A lower bound worked in full for formyl fluoride (CHOF), (4e, 3o)

The model geometry is planar Cs, with these bond lengths in Å: C–F 1.33; C–O 1.18; C–H 1.11. Angles: O–C–F 123°, H–C–F 110°. H is the Coulomb Hamiltonian of 4 electrons in the 3 natural orbitals of a ¹A′ CASSCF/def2-SVP solution, with 10 inner orbitals (10 a′) kept full.

Orbitals (Cs labels; main atomic weights):
1 (a″): F 2pπ
2 (a″): π(C–O); O 2p 65%, C 2p 32%
3 (a″): π*(C–O); C 2p 60%, O 2p 33%

With E_pq = Σ_σ a†_pσ a_qσ, and leaving out the constant energy of the nuclei and inner orbitals, H = Σ h_pq E_pq + ½ Σ (pq|rs)(E_pq E_rs − δ_qr E_ps). The integrals below, rounded to whole millihartrees (mEh), define this finite model, whose lower bounds say nothing about the continuum. Those not related to them by permutation symmetry are zero.
h₁₁ = −2121, h₂₂ = −1726, h₃₃ = −1332, h₁₂ = −11, h₁₃ = 42, h₂₃ = 11
(11|11) = 850, (22|22) = 596, (33|33) = 593, (11|22) = 285, (11|33) = 334, (22|33) = 570
(12|12) = 13, (13|13) = 30, (23|23) = 179
(11|12) = −60, (11|13) = −97, (11|23) = 66, (12|13) = 19, (12|22) = 19, (12|23) = 8, (12|33) = 21, (13|22) = 31, (13|23) = 6, (13|33) = 35, (22|23) = −113, (23|33) = −61

Enclose its lowest singlet energy E by a trial state and a certificate short enough to check.

Energy bounds are rounded outwards (lower ones down, upper ones up), and floors on eigenvalues are rounded down. Gaps come from the printed energies.

The determinant Φ with occupations |220⟩ has E₀ = 2h₁₁ + 2h₂₂ + (11|11) + (22|22) + 4(11|22) − 2(12|12) = −5134. These orthogonal functions have its spin:
E₃₂²Φ/2, with coupling to Φ (23|23) = 179, lies −2h₂₂ + 2h₃₃ − (22|22) + (33|33) − 4(11|22) + 4(11|33) + 2(12|12) − 2(13|13) = 947 above it
On Φ and these, H − E₀ has the lower triangle [0; 179, 947]. The coefficients 1, −0.18 give E ≤ −5134 − 33.7572/1.0324 ≤ −5166.69. Full CI, which is numerically exact, gives E ≤ −5167.050, so the correlation energy E₀ − E is 33.050 mEh.

On 4 electrons, H is a sum over pairs of K = (h + h′)/3 + v, where h and h′ act on the pair's two electrons and v is their repulsion. A singlet has on average 3 singlet and 3 triplet pairs. Each costs at least K's lowest eigenvalue for its spin (the D condition). The normalized pair 11 has 2×(−2121)/3 + 850 = −564.0, and 12 has (−2121 − 1726)/3 + 285 ± 13. Here are K's blocks, as rounded lower triangles, each with a floor on its eigenvalues that was proved by exact elimination.
Singlet 11, 12, 13, 22, 23, 33: [−564.0; −90.0, −984.3; −117.4, 88.7, −787.0; 13.0, 21.7, 11.3, −554.7; 26.9, 53.0, 23.3, −154.6, −270.3; 30.0, 8.5, 69.3, 179.0, −81.1, −295.0] ≥ −1027.9
Triplet 12, 13, 23: [−1010.3; 50.7, −847.0; −37.0, 11.3, −628.3] ≥ −1028.6
So E ≥ −3×1027.9 − 3×1028.6 = −6169.5, a gap of 3033% of the correlation energy.

Holes give the Q condition. The full shell has the Fock elements F₁₁ = −2121 + 850 + 2×285 − 13 + 2×334 − 30 = −76, F₂₂ = −1726 + 596 + 2×285 − 13 + 2×570 − 179 = 388, F₃₃ = −1332 + 593 + 2×334 − 30 + 2×570 − 179 = 860, F₁₂ = −16, F₁₃ = 34 and F₂₃ = −50, and the energy tr(h + F) = −4007. Its 2 holes have −F for h and the same repulsion, and form one singlet pair.
Singlet 11, 12, 13, 22, 23, 33: [1002.00; −62.23, −14.00; −185.26, 135.00, −420.00; 13.00, 49.50, 11.31, −180.00; 26.87, 5.00, 43.00, −89.10, −499.00; 30.00, 8.49, 1.41, 179.00, −15.56, −1127.00] ≥ −1160.06
So E ≥ −4007 − 1160.06 = −5167.06, which is exact but for rounding, since any state of one pair is allowed.